Torsional levels of ethanethioic S-acid

Let φ be the O–C–S–H dihedral angle of ethanethioic S-acid (SMILES CC(=O)S). In cm⁻¹, on 2π-periodic functions,

H = −F d²/dφ² + V, F = 9.83, V = 1713 − 211 cos φ − 1481 cos 2φ − 45 cos 3φ + 16 cos 4φ + 8 cos 5φ.

V was fitted to MP2/def2-TZVPP energies along a relaxed scan (rms error 10 cm⁻¹), and F to the inverse reduced moment of inertia; the rounded numbers define H. Let E₀ < E₁ < … be the levels whose states are even in φ. Bound the ground level E₀ and the spacings above it, and find what they prove about the shape of ethanethioic S-acid. All claims are about this model, not about experiment.

Bounds, including derived ones, the tabulated min U and any figure marked "at least", are rounded outwards (lower ones down, upper ones up). Percentages come from the printed numbers.

Between 0° and 180°, V peaks at 90° (3210.1). The well at 0° has V = 0.00 and V″ = 6084.0, so its harmonic quantum is √(2·9.83·6084.0) = 345.85 and its harmonic ground level 172.93. The well at 180° has V = 496.00 and V″ = 5252.0, so its harmonic quantum is √(2·9.83·5252.0) = 321.33 and its harmonic ground level 656.67.

For any S(φ), Barta's inequality with exp S gives E₀ ≥ min U, where U = V − 9.83(S″ + S′²). A cosine series S makes U a polynomial in cos φ, whose minimum is checked by Sturm's theorem.

S = 17.38 cos φ gives U ≈ 228.353 − 40.155 cos φ + 3.647 cos 2φ − 45.000 cos 3φ + 16.000 cos 4φ + 8.000 cos 5φ, with the minima 170.663 at 10° and 189 at 118°.

S = 16.809386 cos φ + 0.4128515 cos 2φ − 0.1185202 cos 3φ gives a U with the minima 170.983989 at 7°, 170.984005 at 23° and 357 at 180°.

cosines in S | best min U found | distance to the upper bound 170.984304, relative to the zero-point energy 171 | time
1 | 170.66 | 0.19% | 100 ms
2 | 170.67 | 0.18% | 100 ms
3 | 170.98398 | 0.00019% | 200 ms

Excited levels need another argument. Keep cos mφ for m ≤ M. Within the omitted waves H ≥ 9.83m², and only the first 5 of them couple back, so a finite matrix bounds every level from below. That floor passes E₁ only from m ≈ √(654.2/9.83) = 8.2. The upper ends are Ritz values, and the results after this table use M = 24. Rows that would repeat the one above are left out.

M | E₀ | E₁ | time
4 | [−210, 288] | [29, 748] | 5 ms
8 | [146, 177] | [394, 658] | 7 ms
12 | [170.91, 171.05] | [654.161, 654.253] | 10 ms
16 | [170.98422, 170.98444] | [654.223006, 654.223095] | 20 ms
20 | [170.984303, 170.984304] | [654.223046, 654.223047] | 20 ms

In this table Barta's bound with 3 cosines is passed at M = 16. The lowest harmonic level, 172.93, is too high by at least 1.9.

With E₁ in [654.223046, 654.223047], the spacing E₁ − E₀ is 483.23 to 483.24. The same truncation works in the other sector, where the bounds are subtracted before rounding. Among sin mφ, the lowest level is 337.88 to 337.89 above E₀. E₀ is about 3039.1 below the lowest peak, at 90°.

Which levels belong to the well at 180°? A Ritz vector's residual, over the certified distance to the neighbouring levels, bounds the error in any probability (Davis–Kahan), here by 8×10⁻⁷. The weights from 90° to 180°, with its symmetric images, are:

level | energy | weight
E₀ | [170.984303, 170.984304] | ≤ 0.001
E₁ | [654.223046, 654.223047] | ≥ 0.999

So E₁ is the first of these levels to lie mostly in that range, and it is below the well's rim, 3210.1. That conformer of ethanethioic S-acid is 483.23 to 483.24 cm⁻¹ above the ground level. Against the well at 0°, the minima alone would say 496.00, and the harmonic levels 483.74.

Gaps and ratios use the printed bounds unless stated. Intermediate decimals and uncertified values are each rounded from full precision, but the harmonic levels and the differences between wells use the printed ones.